The transverse-field Ising model on a sawtooth chain of 7 triangles, at Γ = 1.5

With Pauli matrices on 15 sites, H = C − Γ Σ Xᵢ and C = Σ J ZᵢZⱼ over 21 bonds:
J = −1 on the path 1–2–…–15, 1–3, 3–5, 5–7, 7–9, 9–11, 11–13, 13–15
Bound the lowest energy E₀.

Bounds are rounded outwards (lower ones down, upper ones up), and the values g(b) are rounded down before they are summed. Errors come from the printed bounds.

C is least, −21, in 2 configurations, such as all up. So −21 − 15×1.5 = −43.5 ≤ E₀ ≤ −22.5, the energy with every X = 1. Give each site half of its bonds' energy, of size at most ½Σ|J|. Xᵢ anticommutes with that, so E₀ ≥ −9×√(1.5² + 1²) − 6×√(1.5² + 2²) ≥ −31.225.

No off-diagonal element is positive, so E₀ ≥ min Hψ/ψ over configurations, for any ψ > 0 (Barta). Take ψ = r^(C/2) with r = 0.713. If flipping site i raises C by 2bᵢ, then Hψ/ψ = Σ g(bᵢ) with g(b) = −b/2 − 1.5×0.713ᵇ, which is at least −2.388 at b = 4, −1.763 at 2, −1.5 at 0, −1.951 at −2, −3.805 at −4. The worst configuration at each value of C:
C | configurations | down spins of the worst | Hψ/ψ
−21 | 2 | {} | 6g(4) + 9g(2) ≥ −30.195
−17 | 42 | {1} | 5g(4) + 8g(2) + g(0) + g(−2) ≥ −29.495
−13 | 378 | {3} | 4g(4) + 7g(2) + 3g(0) + g(−4) ≥ −30.198
−9 | 1890 | {1,5} | 3g(4) + 6g(2) + 4g(0) + g(−2) + g(−4) ≥ −29.498
−5 | 5670 | {3,7} | 2g(4) + 5g(2) + 6g(0) + 2g(−4) ≥ −30.201
−1 | 10,206 | {1,5,9} | g(4) + 4g(2) + 7g(0) + g(−2) + 2g(−4) ≥ −29.501
3 | 10,206 | {3,7,11} | 3g(2) + 9g(0) + 3g(−4) ≥ −30.204
7 | 4374 | {1,5,9,13} | 11g(0) + g(−2) + 3g(−4) ≥ −29.866
So Barta's bound is E₀ ≥ −30.204.

The eigenvector certifies −27.87253 ≤ E₀ ≤ −27.87252. It has mean X ≈ 0.64, and weight ≈ 0.17 on the 2 minima of C. Optimized Barta and Rayleigh bounds, with sizes counted after symmetry, and errors from that upper end relative to the 5.37252 that it gains below −22.5:
  log ψ ∝ C (1 parameter): −30.192 (43%) and −27.320 (10%)
  a weight per bond (10 parameters, 0.2 s): −29.520 (31%) and −27.342 (9.9%)
  + ZᵢZⱼ at distance 2 (20 parameters, 0.6 s): −28.817 (18%) and −27.699 (3.2%)
  + all ZᵢZⱼ (43 parameters, 0.4 s): −28.577 (13%) and −27.798 (1.4%)
  + any function of each bᵢ (49 parameters, 2 s): −28.208 (6.2%) and −27.836 (0.68%)
Minimizing ⟨H⟩ subject only to ⟨O†O⟩ ≥ 0 needs no enumeration. It gives −28.540 (12%; 136 moments) with O spanned by 1 and single Paulis, −28.540 (12%; 314 moments) with bond ZZ too and −27.971 (1.8%; 2088 moments, 3 s) with all bond strings.

The two simple lower bounds at other fields, each retuned:
Γ | anticommutation ≥ | r | Barta ≥ | E₀ ≤
0.25 | −21.38 | 0.43 | −21.47 | −21.18
1 | −26.15 | 0.636 | −25.63 | −24.00
3 | −50.10 | 0.8363 | −48.70 | −47.09
10 | −151.64 | 0.9497 | −150.99 | −150.55